The Hartree–Fock weight in [CH₂CHCHCHCHNH₂]⁺, from energy moments

C₅H₈N⁺ is the planar all-trans zigzag CH₂–CH–CH–CH–CH–NH₂, numbered 1 to 6 in that order. Its chain bonds lie in the yz plane at ±30° to +y, with the even atoms towards +z, and all its angles are 120°. It has C1–C2 = 1.36, C2–C3 = 1.44, C3–C4 = 1.38, C4–C5 = 1.41, C5–N6 = 1.32, C–H = 1.09 and N–H = 1.01 Å. Ĥ is the Coulomb Hamiltonian of 6 π electrons (38 more are frozen) in 6 orbitals: π₁² π₂² π₃² of Hartree–Fock (RHF) in cc-pVDZ, and the 3 virtual π combinations closest to the STO-3G space. Its rounded integrals define a finite-basis problem, not the continuum one. Energies are in mEh, with totals counted from E(RHF) = −248.218 Eh. The Fock levels are π₁ −723 (56% on N6), π₂ −611, π₃ −496 (31% on C4), π₄ −67 (34% on C3), π₅ 103 and π₆ 218 (30% on C3). Percentages are uncertified weights of orbitals on atoms and, below, of vectors in excitations i → a of the RHF determinant (only the largest are listed).

ψ is the lowest of 175 ¹A′ states (in Cs), with energy E₀. Bound w = |⟨Φ|ψ⟩|², for the RHF determinant Φ, from its Lanczos coefficients a_k (diagonal) and b_k, which encode its energy moments, and a sharp floor under the second level. Bounds are rounded outwards. Widths are taken from the printed bounds; other table entries, intermediate steps and diagnostics use unrounded values.

As exceptions, (V/D)², the share of the variance and the share of the slack come from the printed numbers.

The second ¹A′ level (82% π₃ → π₄), rounded down, is β = 179. A verified Cholesky factorization of Ĥ − β plus a rank-one term proves that only ψ lies below it (this step needs the whole matrix, and is not timed below). So w is Φ's whole weight below 179. These are the heaviest excitations in ψ, each with the norm V and mean energy D of its part of ĤΦ, and the first-order weight (V/D)² (all uncertified):
excitation | coupling V | energy D | (V/D)² | weight in ψ
π₂ π₃ → π₅ π₆ | 79 | 1135 | 0.0048 | 0.0087
π₃² → π₄² | 54 | 542 | 0.0099 | 0.0081
π₃² → π₅² | 63 | 789 | 0.0064 | 0.0063
π₂ π₃ → π₄ π₆ | 42 | 963 | 0.0019 | 0.0062
π₃ → π₄ | 0 | – | 0 | 0.0057

Their V² make up 34% of the variance, b₁² = 208.30². With a₁ = 0, Cantelli's inequality gives w ≥ 179²/(179² + 208.30²) ≈ 0.424. Next, a₂ = 863.71, so the Ritz values are 431.855 ∓ √(431.855² + 208.30²) = −47.61 and 911.32. As E₀ is below the first, averaging (Ĥ − 911.32)² in Φ gives w ≤ (208.30² + 911.32²)/958.93² ≈ 0.951 (Gauss). For the other side, the pivots of the Lanczos matrix minus β start from d₁ = −179, with d₂ = 863.71 − 179 + 208.30²/179 = 927.1. Closing the chain with a* = β + b₂²/d₂ = 179 + 339.44²/927.1 = 303.3 makes β an eigenvalue, with the levels −69.5, 179 and 1057.5 (Gauss–Radau) and the lowest eigenvector (1, −0.3337, 0.3039). No spectrum with these moments has less weight below β (Chebyshev–Markov–Stieltjes), so w ≥ 1/(1 + 0.3337² + 0.3039²) ≈ 0.830.

Repeating this for 9 steps (0.4 ms to find a_k and b_k), the lowest levels also enclose E₀ (Lehmann, Ritz). The last column uses the uncertified w = 0.92047:
k | a_k | b_k | d_k | a* | E₀ ≥ | E₀ ≤ | w ≥ | w ≤ | width/(1 − w)
1 | 0 | 208 | −179 | −63 | −242.5 | 0 | 0.424 | 1 | 7.2
2 | 864 | 339 | 927 | 303 | −69.6 | −47.6 | 0.830 | 0.951 | 1.5
3 | 1252 | 613 | 948 | 575 | −57.2 | −52.4 | 0.902 | 0.937 | 0.44
4 | 1322 | 734 | 747 | 901 | −55.5 | −53.8 | 0.915 | 0.930 | 0.19
5 | 1585 | 751 | 684 | 1004 | −55.04 | −54.47 | 0.9189 | 0.9253 | 0.080
6 | 1502 | 687 | 498 | 1125 | −54.95 | −54.76 | 0.9198 | 0.9224 | 0.033
7 | 1766 | 773 | 641 | 1111 | −54.921 | −54.864 | 0.92021 | 0.92111 | 0.011
8 | 1960 | 871 | 849 | 1072 | −54.910 | −54.890 | 0.92037 | 0.92072 | 0.0044
9 | 1859 | 968 | 787 | 1371 | −54.9068 | −54.8993 | 0.92043 | 0.92058 | 0.0019

At k = 3, 53% of the slack is in the lower bound, whose spectrum puts 0.049 at 179. The true second level has 0.015, and the heaviest excited levels have 0.015 at 180 (82% π₃ → π₄), 0.0088 at 625 (16% π₂ π₃ → π₄ π₅) and 0.0048 at 958 (16% π₁² → π₄²), uncertified. Lowering β to 62 or −8 would leave w ≥ 0.831 or 0.535. Knowing E₀ = −54.90 would give Eckart's w ≥ 179/233.90 ≈ 0.765, and Gordon's w ≤ 1/(1 + (54.90/208.30)²) ≈ 0.936, and then [0.907, 0.927] at k = 2, [0.9180, 0.9227] at k = 3 and [0.9198, 0.9213] at k = 4.

Varying C4–C5, with new orbitals each time:
C4–C5 | b₁ | a₂ | b₂ | β | w ≥ (Cantelli) | w at k = 2 | w later | heaviest excitation
1.20 Å | 202 | 930 | 351 | 174 | 0.424 | [0.841, 0.959] | [0.9305, 0.9336] at k = 6 | 1.0% π₃² → π₄²
1.41 Å | 208 | 864 | 339 | 179 | 0.424 | [0.830, 0.951] | [0.9198, 0.9224] at k = 6 | 0.87% π₂ π₃ → π₅ π₆
1.60 Å | 214 | 825 | 338 | 187 | 0.433 | [0.822, 0.944] | [0.9115, 0.9136] at k = 6 | 1.3% π₂ π₃ → π₅ π₆
1.70 Å | 217 | 810 | 338 | 195 | 0.447 | [0.822, 0.941] | [0.9075, 0.9125] at k = 5 | 1.5% π₂ π₃ → π₅ π₆

So w falls at each step up to 1.60 Å.